Particular solutions in a convex pentagon

The vertices are A(0, 0), B(3, 0), C(6, 1), D(6, 2) and E(0, 1), anticlockwise. Enclose the lowest eigenvalues of the continuum −∇² with hard walls.

Bounds are rounded outwards (lower ones down, upper ones up), and the relative error ε is rounded up.

In polar coordinates about a corner, with θ = 0 on the next side and continuous across the polygon, write [ν] = J_ν(2.39r) sin νθ. If ν is a multiple of 180°/angle, this vanishes on both adjacent sides. The sum u of the terms below solves −∇²u = 2.39²u exactly, and is fitted to be small on the walls. Every fit starts from an accurate finite-element estimate of the level.

corner | angle | terms | r, θ at (3, 0.8) | value there
A | 90° | 0.08[2] + 0.09[4] | 3.105, 14.9° | −0.006
B | 161.57° | 1.88[1.114] − 0.04[2.228] + 0.87[3.342] − 0.02[4.456] + 0.24[5.571] | 0.8000, 71.6° | 0.988
C | 108.43° | 0.1[1.660] − 0.24[3.320] + 0.1[4.980] | 3.007, 93.8° | 0.002
D | 80.54° | −0.03[2.235] + 0.03[4.470] | 3.231, 12.3° | 0.006
E | 99.46° | −0.04[1.810] − 0.04[3.619] + 0.02[5.429] | 3.007, 86.2° | 0.010

side | u at its midpoint, corner by corner | proved bound on its size along the side
AB | 0.0031 − 5×10⁻⁵ − 0.0039 ≈ −0.0009 | 0.0080
BC | 0.0009 + 0.0002 − 0.0054 = −0.0043 | 0.0058
CD | −0.0062 + 0.0096 + 0.0008 = 0.0042 | 0.0051
DE | −0.0164 + 0.0505 − 0.0248 = 0.0093 | 0.016
EA | 0.0181 − 0.0092 + 0.0008 = 0.0097 | 0.014

On the disc of radius 0.65 about (3, 0.8), the angular mean of u is 1.000 J₀(2.39r), whose square integrates to 1.000²π×0.65²(J₀² + J₁²), with J₀ = 0.482 and J₁ = 0.565 at the rim. So ‖u‖ ≥ 0.855. Then ε = (wall maximum)√area/‖u‖ ≤ 0.016√7.5/0.855 ≤ 0.052, and Moler–Payne puts a level between 2.39²/(1 ± ε), in [5.42, 6.03]. It is λ₁, since finite elements prove λ₂ ≥ 7.41. Longer sums, with the wavenumber refitted, give:

terms | relative error ε | lower | upper | time
16 | 0.039 | 5.50 | 5.96 | 0.3 s
24 | 0.0039 | 5.672 | 5.718 | 0.4 s
32 | 0.00039 | 5.6929 | 5.6974 | 0.5 s
40 | 0.00014 | 5.6943 | 5.6960 | 0.6 s
48 | 2.4×10⁻⁵ | 5.69498 | 5.69526 | 0.6 s

With one corner left out and all 32 terms placed at the others, ε is 0.077 without B (ν = 1.114), 0.0024 without C (ν = 1.660), 0.0017 without E (ν = 1.810), 0.00061 without D (ν = 2.235) and 0.00024 without A (ν = 2).

Higher levels are enclosed in the same way, and numbered by finite-element bounds on their neighbours.

level | the one before ≤ | the next ≥ | ε, 48 terms | enclosure
2 | 5.70 | 9.02 | 2.1×10⁻⁵ | 7.45646 to 7.45678
3 | 7.46 | 10.9 | 0.00024 | 9.0859 to 9.0903
4 | 9.09 | 13.3 | 0.00061 | 11.078 to 11.093